How much frustration a ferromagnet on a six-coordinated trigonal net survives, J = (−1, −0.5, J₃)

Spins 1/2 sit on an infinite six-coordinated trigonal net. Its 3D cell has three sites (A1 to A3), and A2(0,1,−1) is A2 shifted by (0,1,−1) cells. Each cell's nine bonds form three symmetry classes:
class 1, J₁ = −1: A1–A2(0,1,−1), A1–A3(−1,1,0), A2–A3(1,0,1) (making chains)
class 2, J₂ = −0.5: A1–A2(0,0,−1), A1–A3(−1,1,−1), A2–A3(0,1,0) (making chains)
class 3, J₃ > 0: A1–A2, A1–A3, A2–A3 (making triangles)
H = Σ J Sᵢ·Sⱼ counts each bond once, with ħ = 1. Bound J₃*, the largest J₃ at which the fully polarized state is a ground state.

Bounds are rounded outwards (lower ones down, upper ones up), and a tiny safety margin can shift even round values. Gaps and percentages come from the printed bounds.

Let p₁, p₂, p₃ average the singlet projector Π = 1/4 − S·S by class. A cell's energy exceeds the polarized state's by 3p₁ + 1.5 p₂ − 3J₃p₃. Three spins obey aΠ₁₂ + bΠ₂₃ ≥ Π₁₃/(1/a + 1/b) for a, b > 0, like conductances in series. The path A1–A3(−1,1,0)–A1(0,0,1)–A2 spans a class-3 bond. Sharing each ferromagnetic coupling among that path's symmetry copies gives 1 to its one class-1 bond and 1/4 to each of its two class-2 bonds. So J₃* ≥ 1/(1 + 2 × 4) = 1/9.

To test a magnon, tilt the spins by small angles proportional to u = 8, 6, −7 on A1, A2, A3, changing sign with each step along the first axis. A bond's Π is then proportional to (Δu)², and by class Σ(Δu)² is 2 × 1² + 2² = 6, 1² + 2² + 13² = 174 and 2² + 13² + 15² = 398. So J₃* ≤ (6 + 0.5 × 174)/398 = 93/398 < 0.234.

Each of these optimized states lies below the polarized one for J₃ over its entry, by interval arithmetic.
state | J₃* ≤
one magnon, with Bloch phases (162°, −66°, 66°) per cell | 0.152
18 unentangled spins, repeated by (2,0,0) (1,−1,2) (0,1,1), with p₃ = 0.38 | 0.167
A search for compact bound states of two, three or four magnons found none that beats one magnon.

Spread the coefficients of 3p₁ + 1.5 p₂ − 3J₃p₃ over a cluster to make an operator W, perhaps with added terms whose weights cancel over equivalent places. If W ≥ 0, then summing its symmetry copies shows that no state lies below the polarized one, so J₃* ≥ J₃. Here are six of 49 clusters tried with tuned weights, each the best trade-off of bound and simplicity in its size range, except IV, picked as a weaker contrast:
I, a square: A1, A2, A1(0,0,1), A3(−1,1,0)
II, a pentagon with three of its 18 neighbours: A1, A3, A2(0,−1,0), A1(0,−1,0), A2(0,0,−1), A2, A1(0,−1,1), A3(−1,0,0)
III, a pentagon with six of its 18 neighbours: A1, A3, A2(0,−1,0), A1(0,−1,0), A2(0,0,−1), A2, A1(0,−1,1), A3(−1,0,0), A2(−1,0,−1), A3(−1,1,−1), A1(0,0,−1)
IV, a class-3 triangle with six of its twelve neighbours and three further sites: A1, A2, A3, A1(0,−1,1), A2(−1,0,−1), A3(−1,1,0), A1(0,0,1), A2(0,−1,0), A3(−1,1,−1), A1(−1,0,0), A2(−1,0,0), A3(−1,0,0)
V, a pentagon with eight of its 18 neighbours: A1, A3, A2(0,−1,0), A1(0,−1,0), A2(0,0,−1), A2, A1(0,−1,1), A3(−1,0,0), A2(−1,0,−1), A3(−1,1,−1), A1(0,0,−1), A3(0,0,−1), A1(1,−1,0)
VI, a pentagon with nine of its 18 neighbours: A1, A3, A2(0,−1,0), A1(0,−1,0), A2(0,0,−1), A2, A1(0,−1,1), A3(−1,0,0), A2(−1,0,−1), A3(−1,1,−1), A1(0,0,−1), A3(0,0,−1), A1(1,−1,0), A2(0,−1,−1)
The table has the best J₃ at which a search by Newton's method certified each, to 0.001, with the number of free weights in brackets.
cluster | sites | equal weights | tuned weights | added pair terms | added four-site terms | gap relative to 0.152 | seconds
I | 4 | 0.111 | 0.111 (1) | none free | none free | 27% | 0.1
II | 8 | 0.058 | 0.119 (8) | 0.119 (11) | 0.119 (14) | 22% | 0.4
III | 11 | 0.112 | 0.122 (13) | 0.123 (30) | not run | 19% | 5
IV | 12 | 0.054 | 0.111 (3) | 0.118 (4) | not run | 22% | 2
V | 13 | 0.073 | 0.123 (17) | 0.125 (46) | not run | 18% | 28
VI | 14 | 0.103 | 0.124 (19) | 0.126 (56) | not run | 17% | 53

At J₃ = 0.12, number the sites of III from 1 to 11 and share out these weights evenly:
Π, class 1, total 3: 0.58 over 2–9; 0.48 over 4–5; 0.96 over 4–8; 0.63 over 6–7; 0.35 over 10–11
Π, class 2, total 1.5: 0.22 over 1–5; 0.25 over 1–10; 0.23 over 2–3; 0.4 over 3–7; 0.25 over 7–8; 0.15 over 9–10
Π, class 3, total −0.36: −0.06 over 1–2; −0.06 over 1–6; −0.09 over 2–6; −0.1 over 3–4; −0.05 over 5–11
Interval Cholesky factorization proves W ≥ 0.00093 outside the polarized multiplet, where it vanishes, so J₃* ≥ 0.12. The table's 0.122 comes from a separate certificate at that J₃, with the weights tuned to seven decimals.

The best lower bound is the table's entry for VI with added pair terms, whose certificate isn't printed. So 0.126 ≤ J₃* ≤ 0.152. Cluster VI closes 36% of the distance from 1/9 to 0.152. No state tried beats the single magnon's 0.152, but the bounds leave room for one.